Lower bounds from spin-reflection positivity for a C₁₂H₁₂ hydrocarbon with one square in the Pariser–Parr–Pople model

The molecule is C₁₂H₁₂, with the SMILES C=CC(=C)C(C=C)=CC1=CC=C1. Its 12 carbons, numbered in that order, have one π orbital each, and the 12 bonds are 1–2–3–4, 5–6–7, 8–9–10–11–12, 3–5, 5–8 and 9–12. The Hamiltonian is H = −Σ tᵢⱼhᵢⱼ + U Σ nᵢ↑nᵢ↓ + Σ Vᵢⱼ(nᵢ − 1)(nⱼ − 1), where hᵢⱼ = Σσ (c†ᵢσ cⱼσ + h.c.) hops along a bond. The hopping tᵢⱼ is 2.6 eV on 1–2, 3–4, 5–8 and 6–7, 2.2 eV on 2–3, 3–5, 5–6 and 8–9, and 2.4 eV on the other bonds, with U = 11.26 eV. The geometry is idealized as flat, with bonds of 1.4 Å, regular rings, radial bonds from the rings and 120° angles in the chains; 1–2–3–5, 2–3–5–6, 8–5–6–7, 3–5–8–9 and 5–8–9–12 are trans. The last sum has each pair of atoms once. At r Å apart, Vᵢⱼ is Ohno's form U/√(1 + (Ur/14.4)²) rounded to 0.01 eV, which at the shortest distances gives 7.59 eV at 1.40 Å, 6.11 eV at 1.98 Å and 5.25 eV at 2.425 Å.

E(M) is the lowest energy of this finite lattice model with 12 π electrons and Sᶻ = M, that is, with total spin at least M. We certify these energies and the spin gap.

Bounds are rounded outwards (lower ones down, upper ones up), unless marked ≈. Differences and percentages come from the printed numbers, and errors marked < are rounded up.

Atoms 1, 3, 6, 8, 10 and 12 form one sublattice, against six in the other, and we start from half the difference, M = 0. Exchange particles and holes for the down spins, with a sign on one sublattice. A state becomes a 924×924 matrix W, indexed by the occupations a of six up electrons and b of six down holes. H acts as L(W) = TW + WT + D∘W, where T is the spinless hopping, ∘ multiplies entries, and D(a, b) = ½Σᵢⱼ Vᵢⱼ(aᵢ − bᵢ)(aⱼ − bⱼ) with Vᵢᵢ = 11.26 eV. Moving one electron from atom 1 to 2 costs D = 11.26 − 7.59 = 3.67 eV. The matrix V has no eigenvalue below 1.73 eV, so the cross term −a·Vb is minus a Gram matrix.

Replacing a Hermitian W by |W| can't raise that term and changes no other, so some lowest state has W₀ ⪰ 0 (Lieb). If W ≻ 0 and L(W) ⪰ eW, then E(0) tr(W₀W) = tr(W₀L(W)) ≥ e tr(W₀W). This matrix form of Barta's bound needs only 924×924 factorizations for 853,776 amplitudes. The Hückel levels are ±5.367, ±4.690, ±3.368, ±2.126, ±1.665 and 0 (twice) eV. W = 1 has L(W) = 2T, so the lowest six give e ≈ 2×(−17.216) = −34.432 eV. The best determinant found gives −23.34447 eV and a converged Lanczos vector −24.89656 eV. Errors below are measured from the latter, as shares of the correlation energy between the two, 1.55209 eV.

The matrix exp(−βT) is a projected spin-density-wave state, and multiplying its entries by exp(−gD), a Jastrow factor, keeps it positive (β and g are in 1/eV). With tr W² = 1 and δ = 10⁻⁷ added to the diagonal, the largest e and the Rayleigh quotient bracket E(0) (a dash is below −100):

β | g = 0 | g = 0.02 | g = 0.05 | g = 0.07 | g = 0.1
0.3 | [−36, −22.4] | [−27.5, −22.1] | [−26.6, −21.5] | [−26.9, −21.0] | [−27.5, −20.0]
0.5 | [–, −23.4] | [−73, −23.8] | [−28.8, −23.93] | [−25.73, −23.8] | [−26.5, −23.3]
0.7 | [–, −23.2] | [–, −23.8] | [−43, −24.38] | [−28.0, −24.48] | [−26.6, −24.31]
1.5 | [–, −22.6] | [–, −23.5] | [−71, −24.30] | [−50, −24.59] | [−37, −24.68]
3 | [–, −22.4] | [–, −23.3] | [−90, −24.20] | [−74, −24.51] | [−65, −24.64]
10 | [–, −22.4] | [–, −23.3] | [–, −24.19] | [–, −24.50] | [–, −24.63]

The best lower bound here, at β = 0.5 and g = 0.07, errs by 54%, and the best upper bound, at β = 1.5 and g = 0.1, by 14%. The latter state's own lower bound is worse than that of W = 1. Lanczos vectors grown from W = 1 needn't be positive, so δ is tuned for their lower bounds.

steps | least eigenvalue of W | δ | E(0) ≥ | error | E(0) ≤ | error
4 | −0.03 | 0.1 | −29.53 | 299% | −19.860 | 325%
8 | −0.01 | 0.1 | −26.55 | 107% | −24.256 | 41%
12 | −0.01 | 0.1 | −28.50 | 232% | −24.835 | 4.0%
16 | −7×10⁻⁴ | 0.01 | −29.05 | 268% | −24.8911 | 0.35%
24 | −9×10⁻⁵ | 3×10⁻⁴ | −25.99 | 70% | −24.89650 | 0.0039%
32 | −7×10⁻⁶ | 3×10⁻⁵ | −24.977 | 5.2% | −24.89656 | <0.0007%

After 104 Lanczos steps, W's eigenvalues begin 0.655, 0.642, 0.151, 0.150 and 0.119, and 24 of the 924 are below 10⁻⁷. With δ = 10⁻⁹ it proves −24.89657 ≤ E(0) ≤ −24.89656 eV, in 11 s. Other sectors go the same way.

M | size of W | free electrons | E(M) ≥ | E(M) ≤ | E(M) − E(M − 1)
0 | 924 | −34.432 | −24.8966 | −24.8965 | –
1 | 792 | −34.432 | −24.6131 | −24.6130 | [0.2834, 0.2836]
2 | 495 | −31.102 | −21.9819 | −21.9818 | [2.6311, 2.6313]
3 | 220 | −26.850 | −18.8360 | −18.8359 | [3.1458, 3.1460]
4 | 66 | −20.114 | −14.0952 | −14.0951 | [4.7407, 4.7409]
5 | 12 | −10.734 | −7.3772 | −7.3771 | [6.7179, 6.7181]
6 | 1 | 0.000 | 0.0000 | 0.0000 | [7.3771, 7.3772]

So the ground state is a singlet, and the lowest state of higher spin is 0.2834 to 0.2836 eV above it, against 0.000 eV for free electrons.